7 + 12 + 2 unequal charges on the sphere S² with the inverse-cube repulsion 1/r³

21 classical particles lie on the unit sphere in ℝ³: 7 of kind A with charge q = 1, 12 of kind B with charge q = 2 and 2 of kind C with charge q = 4. A pair at chord distance r has the energy qq′ times 1/r³. Enclose the lowest total energy E₀.

Bounds are rounded outwards (lower ones down, upper ones up). Unless stated otherwise, gaps come from the printed bounds.

With t = x·y = 1 − r²/2, two unit charges have f(t) = 1/(2 − 2t)^(3/2). The zonal polynomials of S² are P₁ = t, P₂ = (3t² − 1)/2, P₃ = (5t³ − 3t)/2, P₄ = (35t⁴ − 30t² + 3)/8, … By the addition theorem, Σ_ij z_i z_j P_k(t_ij) ≥ 0 for any weights z.

First take z = q. Then any h = Σ c_k P_k ≤ f with c₁, c₂, … ≥ 0 gives E₀ ≥ [1521c₀ − 87h(1)]/2, as Σq = 39 and Σq² = 87. That is the Delsarte–Yudin problem for M = 507/29 ≈ 17.483 equal particles. If their low multipoles vanished, a particle's partners would have Σ t^j = M⟨t^j⟩ − 1, with the uniform average ⟨t^j⟩, that is −1, 4.8276, −1, 2.4966, −1, 1.4975, … The best h of degree m touches f at the nodes t of their Gauss or Radau rule, with weights w, and proves 43.5 Σ w f. The table uses the unrounded t and w.
m | t (w) | f(t) | lower bound
1 | −0.061 (16.48) | 0.3237 | 232
2 | −1 (4.07), 0.247 (12.41) | 0.1250, 0.5413 | 314
3 | −0.612 (8.03), 0.464 (8.45) | 0.1727, 0.9004 | 391.2
4 | −1 (1.74), −0.362 (8.11), 0.553 (6.64) | 0.1250, 0.2225, 1.182 | 429.3
5 | −0.811 (4.08), −0.145 (6.9), 0.602 (5.5) | 0.1450, 0.2887, 1.410 | 449.6
6 | −1 (0.65), −0.718 (4.18), −0.090 (6.36), 0.611 (5.28) | 0.1250, 0.1571, 0.3108, 1.455 | 452.5

A single h touches f at the same t for all pairs, whatever their charges. Instead give pairs of the kinds a and b their own h_ab = c_ab + Σ G_k[a, b] P_k ≤ f. If the matrices G_k are positive semidefinite, each multipole term T_k = ½ Σ_ij q_i q_j G_k[a_i, a_j] P_k(t_ij) is nonnegative, and E is a constant plus Σ_pairs qq′(f − h_ab) + Σ T_k. A certificate of degree 3, checked in interval arithmetic, is
h_AA = 0.7322 + 1.496 P₁ + 1.241 P₂ + 0.805 P₃
h_AB = 0.7238 + 1.364 P₁ + 1.079 P₂ + 0.628 P₃
h_AC = 0.6938 + 1.177 P₁ + 0.854 P₂ + 0.423 P₃
h_BB = 0.7075 + 1.246 P₁ + 0.939 P₂ + 0.491 P₃
h_BC = 0.6697 + 1.074 P₁ + 0.743 P₂ + 0.331 P₃
h_CC = 0.6257 + 0.927 P₁ + 0.588 P₂ + 0.224 P₃
The G_k pass an exact positivity test, with determinants 2.4×10⁻⁶, 4.7×10⁻⁸, 6.9×10⁻⁷. The constant is qq′c_ab for each pair, less ½q² Σ_k G_k[a, a] for each particle:
E₀ ≥ 21 × 0.7322 + 168 × 0.7238 + 56 × 0.6938 + 264 × 0.7075 + 192 × 0.6697 + 16 × 0.6257 − 3.5 × 3.542 − 24 × 2.676 − 16 × 1.739 = 396.756.

Semidefinite programs give the best certificates. The middle columns are the dual optimum's nearest shell with at least 0.05 partners, as t (partners), and are uncertified.
degree | A around A | A around B | A around C | B around B | B around C | C around C | lower bound | seconds
1 | 0.003 (6) | −0.023 (7) | −0.074 (7) | −0.05 (11) | −0.102 (12) | −0.156 (1) | 232 | 0.06
2 | 0.333 (4.77) | 0.298 (4.88) | 0.23 (6.34) | 0.26 (8.37) | 0.189 (9.53) | 0.111 (0.12) | 316 | 0.1
3 | 0.57 (3.89) | 0.526 (3.08) | 0.445 (4.32) | 0.478 (5.96) | 0.39 (6.12) | 0.287 (0.34) | 396.9 | 0.1
5 | 0.743 (2.68) | 0.688 (1.68) | 0.586 (2.8) | 0.625 (3.86) | 0.504 (4.67) | −0.828 (0.95) | 468.3 | 0.3
8 | 0.775 (0.5) | 0.716 (1.75) | 0.637 (4.41) | 0.64 (3.62) | 0.534 (2.41) | −0.125 (0.91) | 480.02 | 0.4
13 | 0.77 (0.74) | 0.715 (1.56) | 0.636 (4.76) | 0.647 (3.71) | 0.545 (1.95) | −0.114 (0.84) | 480.80 | 0.7
22 | 0.77 (0.73) | 0.715 (1.58) | 0.636 (4.75) | 0.647 (3.69) | 0.545 (1.97) | −0.144 (0.98) | 480.80 | 1.5

The best of 800 numerical descents (point group C1) has its nearest pairs in these ranges (up to four in a row).
pairs | t (partners) | energy of all such pairs
A around A | 0.79 to 0.76 (1.14), 0.35 to 0.3 (0.86), 0.15 (0.29), 0.04 to −0.04 (1.14) | 18.77
A around B | 0.76 to 0.67 (1.83), 0.33 to 0.32 (0.17), 0.24 to −0.18 (2.17), −0.25 to −0.3 (0.25) | 139.69
A around C | 0.66 to 0.65 (2), 0.12 to 0.1 (2), 0.03 (0.5), −0.15 to −0.17 (1) | 39.89
B around B | 0.69 to 0.52 (3), 0.45 (0.17), 0.28 (0.17), 0.19 to 0.12 (1) | 172.83
B around C | 0.58 to 0.53 (4), 0.06 to 0.01 (2), −0.09 (0.5), −0.16 to −0.18 (1) | 110.32
C around C | −0.74 (1) | 2.47
So 480.80 ≤ E₀ ≤ 483.97. Relative to the upper bound, the gap is 6.5% with a single h of degree 6, and with matrices 52% at degree 1, 35% at 2, 18% at 3, 3.2% at 5, 0.82% at 8, 0.65% at 13 and 0.65% at 22.

From unrounded values, the last gap comes from f − h on BB pairs (22%), f − h on AB pairs (12%), T₂ (9%), T₈ (8%) and other terms, each no larger (49% in all). In the degree-22 certificate, the top eigenvectors of G₁, G₂, …, times the charges, weight a C 2.67, 2.26, 1.8, 1.29, 0.74, 0.14, −0.58, −1.44 times as much as an A, against the charge ratio 4.